One electron on the bare nuclei of C₄H₄N₂O₂ (SMILES O=COc1ncc[nH]1)

The 12 nuclei of C₄H₄N₂O₂ are fixed by this idealized Z-matrix, in bohr and degrees:
O1
C2 O1 2.3
O3 C2 2.55 O1 128
C4 O3 2.5 C2 119 O1 0
N5 C4 2.5 O3 123 C2 180
C6 N5 2.6 C4 106 O3 180
C7 C6 2.6 N5 111 C4 0
N8 C7 2.6 C6 105 N5 0
H9 C2 2.1 O1 123 O3 180
H10 C6 2.05 N5 121 C4 180
H11 C7 2.05 C6 133 N5 180
H12 N8 1.9 C4 124 O3 0
One nonrelativistic electron in ℝ³ has H = −½Δ − Σ Zᵢ/rᵢ in atomic units. We enclose the deepest levels of this ion, C₄H₄N₂O₂⁵⁷⁺.

Bounds are rounded outwards (lower ones down, upper ones up). Percentages come from the printed numbers.

Near a nucleus Z, the other 11 attract by Φ + U₁ + U₂ + …, where the multipole Uₗ has the angular mean square (Mₗrˡ)²/(2l+1), so M₁ is the field. Its 1s level should be near e = −Z²/2 − Φ. Distances are shown rounded, but all sums use them unrounded.
O1: Φ = 6/2.3 + 8/4.36 + 6/5.19 + 7/7.69 + 6/8.78 + 6/7.53 + 7/4.95 + 1/3.87 + 1/10.8 + 1/8.65 + 1/3.81 ≈ 10.134, so e ≈ −42.134. The fields, 1.1 from C2, 0.42 from O3, 0.29 from N8, 0.22 from C4 and 7 more, combine to M₁ = 2.04; M₂ = 0.551 and M₃ = 0.223.
C2: Φ = 8/2.3 + 8/2.55 + 6/4.35 + 7/6.69 + 6/8.38 + 6/7.83 + 7/5.31 + 1/2.1 + 1/10.4 + 1/9.36 + 1/4.97 ≈ 12.723, so e ≈ −30.723. The fields, 1.5 from O1, 1.2 from O3, 0.32 from C4, 0.25 from N8 and 7 more, combine to M₁ = 1.84; M₂ = 0.833 and M₃ = 0.422.
O3: Φ = 8/4.36 + 6/2.55 + 6/2.5 + 7/4.39 + 6/6.49 + 6/6.65 + 7/4.58 + 1/3.79 + 1/8.32 + 1/8.51 + 1/5.20 ≈ 12.229, so e ≈ −44.229. The fields, 0.96 from C4, 0.92 from C2, 0.42 from O1, 0.36 from N5 and 7 more, combine to M₁ = 1.86; M₂ = 0.644 and M₃ = 0.271.
C4: Φ = 8/5.19 + 6/4.35 + 8/2.5 + 7/2.5 + 6/4.07 + 6/4.22 + 7/2.63 + 1/6.10 + 1/6.02 + 1/6.17 + 1/4.01 ≈ 15.222, so e ≈ −33.222. The fields, 1.3 from O3, 1.1 from N5, 1.0 from N8, 0.36 from C6 and 7 more, combine to M₁ = 0.391; M₂ = 0.905 and M₃ = 0.387.
N5: Φ = 8/7.69 + 6/6.69 + 8/4.39 + 6/2.5 + 6/2.6 + 6/4.29 + 7/4.21 + 1/8.19 + 1/4.06 + 1/6.30 + 1/6.01 ≈ 12.224, so e ≈ −36.724. The fields, 0.96 from C4, 0.89 from C6, 0.41 from O3, 0.40 from N8 and 7 more, combine to M₁ = 2.16; M₂ = 0.556 and M₃ = 0.245.
C6: Φ = 8/8.78 + 6/8.38 + 8/6.49 + 6/4.07 + 7/2.6 + 6/2.6 + 7/4.13 + 1/10.2 + 1/2.05 + 1/4.27 + 1/5.99 ≈ 12.018, so e ≈ −30.018. The fields, 1.0 from N5, 0.89 from C7, 0.41 from N8, 0.36 from C4 and 7 more, combine to M₁ = 2.00; M₂ = 0.560 and M₃ = 0.260.
C7: Φ = 8/7.53 + 6/7.83 + 8/6.65 + 6/4.22 + 7/4.29 + 6/2.6 + 7/2.6 + 1/9.85 + 1/4.19 + 1/2.05 + 1/4.06 ≈ 12.162, so e ≈ −30.162. The fields, 1.0 from N8, 0.89 from C6, 0.38 from N5, 0.34 from C4 and 7 more, combine to M₁ = 2.01; M₂ = 0.562 and M₃ = 0.258.
N8: Φ = 8/4.95 + 6/5.31 + 8/4.58 + 6/2.63 + 7/4.21 + 6/4.13 + 6/2.6 + 1/7.38 + 1/6.13 + 1/4.08 + 1/1.9 ≈ 13.275, so e ≈ −37.775. The fields, 0.89 from C7, 0.87 from C4, 0.40 from N5, 0.38 from O3 and 7 more, combine to M₁ = 1.50; M₂ = 0.609 and M₃ = 0.240.

Cutting space into disjoint balls and their exterior, with Neumann conditions, lowers every level. For a nucleus alone in a ball of radius d, the slopes of hydrogen's regular s and p solutions at Zd give floors, in units of Z²: O (d = 0.7) has its first two levels above −0.503×64 and −0.181×64; N (d = 0.8) has its first two levels above −0.503×49 and −0.181×49; C (d = 0.8) has its first two levels above −0.509×36 and −0.193×36; H (d = 0.5) has no level under −3.056. In C4's ball the others attract by at most Σ Z/(distance − 0.8) ≈ 8/4.39 + 6/3.55 + 8/1.7 + 7/1.7 + 6/3.27 + 6/3.42 + 7/1.83 + 1/5.30 + 1/5.22 + 1/5.37 + 1/3.21, which rounds up to 20.7. The exterior's potential is harmonic, so it is lowest on some ball's surface. For each ball, here are that attraction, the floors under its first two levels, and the floor under the potential on its surface.
ball | others | first | second | surface
O1 | 12.5 | −44.7 | −24.1 | −24.0
C2 | 17.3 | −35.7 | −24.3 | −24.8
O3 | 15.4 | −47.6 | −27.0 | −26.9
C4 | 20.7 | −39.1 | −27.7 | −28.2
N5 | 15.9 | −40.6 | −24.8 | −24.7
C6 | 15.8 | −34.2 | −22.8 | −23.3
C7 | 16.0 | −34.4 | −23.0 | −23.5
N8 | 17.5 | −42.2 | −26.4 | −26.3
H12 (the worst H) | 16.8 | −19.9 | – | −18.8
So at most 8 levels lie under ρ = −28.2, set by C4's surface, and the ground energy is at least −47.6, against −1682 for the united atom.

With that count, Temple's lower bound lies about σ²/(−28.2 − e) under the energy of a trial function with variance σ². A plain 1s has σ² ≈ M₁²/Z² + 9M₂²/2Z⁴ + 45M₃²/Z⁶. The factor 1 + Σ Uₗ(1/(lZ²) + r/((l+1)Z)), over l ≤ L, cancels those multipoles and gains about 9M₁²/4Z⁴ + 15M₂²/2Z⁶ + 525M₃²/8Z⁸.
O1: σ² ≈ 2.04²/64 + 0.551²/910 + 0.223²/5825 ≈ 0.065, and with every remainder bounded it is at most 0.066, costing 0.066/13.9 = 0.0047. Polarizing gains 0.0023 + 8.7×10⁻⁶ + 1.9×10⁻⁷, and leaves σ² ≤ 0.00051, 5.4×10⁻⁵, 4.2×10⁻⁵ for L = 1, 2, 3.
C2: σ² ≈ 1.84²/36 + 0.833²/288 + 0.422²/1037 ≈ 0.097, and with every remainder bounded it is at most 0.098, costing 0.098/2.52 = 0.039. Polarizing gains 0.0059 + 0.00011 + 7.0×10⁻⁶, and leaves σ² ≤ 0.0032, 0.00062, 0.00036 for L = 1, 2, 3.
O3: σ² ≈ 1.86²/64 + 0.644²/910 + 0.271²/5825 ≈ 0.055, and with every remainder bounded it is at most 0.055, costing 0.055/16.0 = 0.0034. Polarizing gains 0.0019 + 1.2×10⁻⁵ + 2.9×10⁻⁷, and leaves σ² ≤ 0.00051, 4.5×10⁻⁵, 2.8×10⁻⁵ for L = 1, 2, 3.
C4: σ² ≈ 0.391²/36 + 0.905²/288 + 0.387²/1037 ≈ 0.0072, and with every remainder bounded it is at most 0.0075, costing 0.0075/5.02 = 0.0015. Polarizing gains 0.00027 + 0.00013 + 5.9×10⁻⁶, and leaves σ² ≤ 0.0032, 0.00019, 2.2×10⁻⁵ for L = 1, 2, 3.
N5: σ² ≈ 2.16²/49 + 0.556²/534 + 0.245²/2614 ≈ 0.096, and with every remainder bounded it is at most 0.096, costing 0.096/8.52 = 0.011. Polarizing gains 0.0044 + 2.0×10⁻⁵ + 6.8×10⁻⁷, and leaves σ² ≤ 0.00090, 0.00018, 0.00015 for L = 1, 2, 3.
C6: σ² ≈ 2.00²/36 + 0.560²/288 + 0.260²/1037 ≈ 0.11, and with every remainder bounded it is at most 0.12, costing 0.12/1.82 = 0.066. Polarizing gains 0.0069 + 5.0×10⁻⁵ + 2.6×10⁻⁶, and leaves σ² ≤ 0.0021, 0.00049, 0.00041 for L = 1, 2, 3.
C7: σ² ≈ 2.01²/36 + 0.562²/288 + 0.258²/1037 ≈ 0.11, and with every remainder bounded it is at most 0.12, costing 0.12/1.96 = 0.061. Polarizing gains 0.0070 + 5.1×10⁻⁵ + 2.6×10⁻⁶, and leaves σ² ≤ 0.0022, 0.00051, 0.00043 for L = 1, 2, 3.
N8: σ² ≈ 1.50²/49 + 0.609²/534 + 0.240²/2614 ≈ 0.047, and with every remainder bounded it is at most 0.047, costing 0.047/9.58 = 0.0049. Polarizing gains 0.0021 + 2.4×10⁻⁵ + 6.6×10⁻⁷, and leaves σ² ≤ 0.00086, 6.6×10⁻⁵, 4.0×10⁻⁵ for L = 1, 2, 3.

Lehmann's method treats the 8 functions together: if (H−λ)(H−ρ) is negative on the span of m of them, m levels lie between λ and ρ. Terms between sites are bounded by Cauchy–Schwarz. This and Ritz's upper bounds take 1.2 s of interval arithmetic. The table has each level's enclosure without polarization, its widths before rounding as L grows, and the best enclosure.
level | near | L=0 | widths at L=1, 2, 3 | best | width/Φ
1 | O3 | [−44.2323, −44.2288] | 3×10⁻⁵, 3×10⁻⁶, 1×10⁻⁶ | [−44.230763, −44.230761] | 2×10⁻⁵%
2 | O1 | [−42.1386, −42.1338] | 4×10⁻⁵, 3×10⁻⁶, 3×10⁻⁶ | [−42.136137, −42.136133] | 4×10⁻⁵%
3 | N8 | [−37.7803, −37.7753] | 9×10⁻⁵, 6×10⁻⁶, 4×10⁻⁶ | [−37.777477, −37.777472] | 4×10⁻⁵%
4 | N5 | [−36.736, −36.724] | 0.0001, 2×10⁻⁵, 2×10⁻⁵ | [−36.72847, −36.72845] | 0.0002%
5 | C4 | [−33.2236, −33.2220] | 0.0006, 4×10⁻⁵, 5×10⁻⁶ | [−33.222467, −33.222461] | 4×10⁻⁵%
6 | C2 | [−30.762, −30.723] | 0.001, 0.0002, 0.0001 | [−30.7293, −30.7291] | 0.002%
7 | C7 | [−30.221, −30.161] | 0.001, 0.0002, 0.0002 | [−30.1689, −30.1686] | 0.002%
8 | C6 | [−30.080, −30.017] | 0.001, 0.0003, 0.0002 | [−30.0252, −30.0248] | 0.003%

The O levels spread over at least 2.09, from O3 up to O1. The N levels spread over at least 1.04, from N8 up to N5. The C levels spread over at least 3.19, from C4 up to C6. To more digits C7's e is in [−30.1615413, −30.1615412], so level 7 lies between 0.00705 and 0.00736 below it. The balls' −47.6 was 7.6% too low.